Γ₈⊗(e + t₂) Jahn–Teller model: bounds on ⟨N⟩

An electronic quartet is coupled to five degenerate vibrations aᵢ through Hermitian 4×4 matrices with ΓᵢΓₖ + ΓₖΓᵢ = 2δᵢₖ. Their number of quanta, N = Σaᵢ†aᵢ, has no cut-off, and in units of one quantum
H = N + 0.6ΣᵢΓᵢ(aᵢ + aᵢ†).
Enclose ⟨N⟩ in the lowest of the states that H connects to a state with no quanta.

Bounds are rounded outwards (lower ones down, upper ones up), and pivots are rounded down. Widths come from the printed numbers.

With A = ΣΓᵢaᵢ, anticommutation gives AA† + A†A = 2N + 5. So repeated A† generates a chain from N = 0, along which A†A takes the values 0, 5, 2, 7, 4, …. In this chain d(n) = ⟨n|H|n⟩ and β(n) = ⟨n−1|H|n⟩², counting sites from 0.
d(2j) = 2j, β(2j) = 0.36(2j).
d(2j+1) = 2j + 1, β(2j+1) = 0.36(2j+5).
Thus d = 0, 1, 2, 3, 4, 5, 6, 7, … and β = 0, 1.8, 0.72, 2.52, 1.44, 3.24, 2.16, 3.96, ….

The lowest state is a trial state for H + εN, whose lowest level therefore obeys E(ε) ≤ E(0) + ε⟨N⟩. So E(0) is needed from above, and E(±ε) from below. The state ψ = (100, −77, 28, −12, 3, −1) has Σψ² = 16867 and Σdψ² = 5929 + 1568 + 432 + 36 + 5 = 7970, and the links subtract 2(7700√1.8 + 2156√0.72 + 336√2.52 + 36√1.44 + 3√3.24) ≥ 25484, so ⟨H⟩ ≤ (7970 − 25484)/16867 ≤ −1.0383. Its own value of N, (5929 + 1568 + 432 + 36 + 5)/16867 ≈ 0.473, is no bound.

For ε = 0.05, d(2j) = 2.1j and d(2j+1) = 2.1j + 1.05. For any weight q > 0, a link can lower the energy by at most qψ(n)² + (β/q)ψ(n−1)², by a completed square. So H ≥ diag R, with R(n) = d(n) − q(n) − β(n+1)/q(n+1) and q(0) = 0. The weights q(2j) = 0.8(2j) and q(2j+1) = 0.5(2j+5) give
R(2j) = 2.1j − 0.8(2j) − 0.72 = 0.5j − 0.72,
R(2j+1) = 2.1j + 1.05 − 0.5(2j+5) − 0.45 = 1.1j − 1.9.
Beyond site 5, R(n) ≥ R(6) = 0.78 ≥ x = −1.0154, so there the pivots of H − x, eliminated inwards by p(n) = d(n) − x − β(n+1)/p(n+1), are at least q(n). From q(6) = 4.8, rounding down:
p(5): 6.2654 − 2.16/4.8 → 5.8154
p(4): 5.2154 − 3.24/5.8154 → 4.6582
p(3): 4.1654 − 1.44/4.6582 → 3.8562
p(2): 3.1154 − 2.52/3.8562 → 2.4619
p(1): 2.0654 − 0.72/2.4619 → 1.7729
p(0): 1.0154 − 1.8/1.7729 → 0.0001
All are positive, so E(0.05) ≥ −1.0154.

For ε = −0.05, d(2j) = 1.9j and d(2j+1) = 1.9j + 0.95. The same q gives R(2j) = 0.3j − 0.72 and R(2j+1) = 0.9j − 2. Beyond site 5, R(n) ≥ R(6) = 0.18 ≥ x = −1.0628, and from q(6) = 4.8:
p(5): 5.8128 − 2.16/4.8 → 5.3628
p(4): 4.8628 − 3.24/5.3628 → 4.2586
p(3): 3.9128 − 1.44/4.2586 → 3.5746
p(2): 2.9628 − 2.52/3.5746 → 2.2578
p(1): 2.0128 − 0.72/2.2578 → 1.6939
p(0): 1.0628 − 1.8/1.6939 → 0.0001
So E(−0.05) ≥ −1.0628.

Hence ⟨N⟩ ≥ (−1.0154 + 1.0383)/0.05 = 0.458 and ⟨N⟩ ≤ (−1.0383 + 1.0628)/0.05 = 0.49. With more digits in the energies, and ⟨N⟩ ≈ 0.473 as the scale:
last site kept | ε | lower | upper | width/⟨N⟩
2 | ±0.1 | 0.17 | 2.36 | 4.6
2 | ±0.01 | −2.19 | 3.10 | 11
2 | ±0.001 | −26.0 | 26.9 | 112
5 | ±0.1 | 0.451 | 0.499 | 0.10
5 | ±0.01 | 0.4685 | 0.4784 | 0.021
5 | ±0.001 | 0.447 | 0.500 | 0.11
9 | ±0.1 | 0.452 | 0.499 | 0.099
9 | ±0.01 | 0.4711 | 0.4758 | 0.0099
9 | ±0.001 | 0.47319 | 0.47365 | 9.7e-4

The curvature −E″(0) ≈ 0.46 adds about 0.46|ε| to the width at small ε, while errors in the energies are divided by |ε|. From the row with last site 9 and ε = ±0.001, 0.47319 ≤ ⟨N⟩ ≤ 0.47365.